The mixture A₄B₂ in a one-dimensional trap, with contact forces

Four bosons A of mass 1 and two bosons B of mass 2 move in ℝ, each with p²/2m + ½mx² (ħ = ω = 1). A pair at distance r has V = δ(r) for AA, V = −2δ(r) for AB and V = 0 for BB. E is the ground-state energy.

Bounds, including those on the pairs' levels, are rounded outwards (lower ones down, upper ones up). The gap and percentages come from the printed numbers.

The total mass is 4 + 4 = 8. Post's identity makes H − 1/2 a sum of pair terms ½wp² + ½kr² + V, with k = mm′/8 and w = (m + m′)²/(8mm′). For gδ(r) the lowest level is η√(wk), where 2Γ(¾ − η/2)/Γ(¼ − η/2) = −γ and γ = g/(w³k)^¼.
pair | number | k | w | √(wk) | γ | η | level ≥
AA | 6 | 1/8 | 1/2 | 0.2500 | 2.828 | 1.1745 | 0.2936
AB | 8 | 1/4 | 9/16 | 0.3750 | −4.35465 | −9.4684 | −3.5507
BB | 1 | 1/2 | 1/2 | 0.5000 | 0 | 0.5000 | 0.2500
So E ≥ 0.5 + 6 × 0.2936 − 8 × 3.5507 + 0.2500 = −25.8940.

The internal kinetic energy of A₄ and B₂ can be reshared, since any normalized mix of pᵢ − P/N, pⱼ − P′/N′ and two species' relative momentum is conjugate to r, with P and P′ their total momenta. A share s from N bosons of total mass M gives like pairs w = 4s/M, and n unlike pairs √w = Σ√(s(N − 1)²/Mn) + √((M + M′)²/8MM′n). A gives 0.022 (was 1/2) to AA and 0.978 (was 1/2) to AB; B gives 0.997 (was 1/2) to AB and 0.003 (was 1/2) to BB (40 ms to optimize).
pair | w, rounded down | √(wk) | γ | η | level ≥
AA | 0.022 × 1 ≥ 0.022000 | 0.05244 | 29.44 | 1.4622 | 0.0766
AB | [√(0.978 × 9/32) + √(0.997 × 1/32) + √(1/16)]² ≥ 0.90435 | 0.475487 | −3.049949 | −4.624717 | −2.1990
BB | 0.003 × 1 ≥ 0.0030000 | 0.03873 | 0 | 0.5000 | 0.0193
Now E ≥ 0.5 + 6 × 0.0766 − 8 × 2.1990 + 0.0193 = −16.6131.

From above take exp(−½Σar²), with a = 0.055 for AA, 1.8 for AB and 1.6 for BB. A pair has ⟨r²⟩ = (1/2)R and ⟨δ⟩ = 1/√(πR), where R is its resistance in a network of conductances a. Modes within A have stiffness 4 × 0.055 + 2 × 1.8 = 3.82 and within B have stiffness 4 × 1.8 + 2 × 1.6 = 10.4. Energies are rounded up.
pair | R | (1/4)a(1/m + 1/m′) | (1/4)kR | ⟨V⟩ | all such pairs
AA | 2/3.82 ≈ 0.52356 | 0.0275 | 0.0164 | 0.7798 | 4.9422
AB | (3/4)/3.82 + (1/2)/10.4 + 1/14.40 ≈ 0.31386 | 0.6750 | 0.0197 | −2.0141 | −10.5552
BB | 2/10.4 ≈ 0.1923 | 0.4000 | 0.0241 | 0 | 0.4241
With the centre of mass, E ≤ −4.6889.

So −16.6131 ≤ E ≤ −4.6889. The gap 11.9242 is 57% of the trial state's Σ|⟨V⟩| = 20.8, and resharing closed 44% of Post's. Gaussians of the unrounded widths overshoot the reshared levels by totals of 4.3806 for AA, 7.3996 for AB and 0.0087 for BB, leaving 0.1353 for the trial state's extra kinetic energy and rounding. Attraction wins, as E is below the free 3. Without the trap this state has internal energy −5.469 or less, so some of the atoms bind by themselves.

Changing only AB gives:
V for AB | A's share to AB | Post | reshared | upper
2δ(r) | 0.56 | 6.322 | 6.363 | 10.164
−δ(r) | 0.861 | −4.451 | −2.830 | 1.360
−4δ(r) | 0.998 | −111.257 | −69.278 | −31.452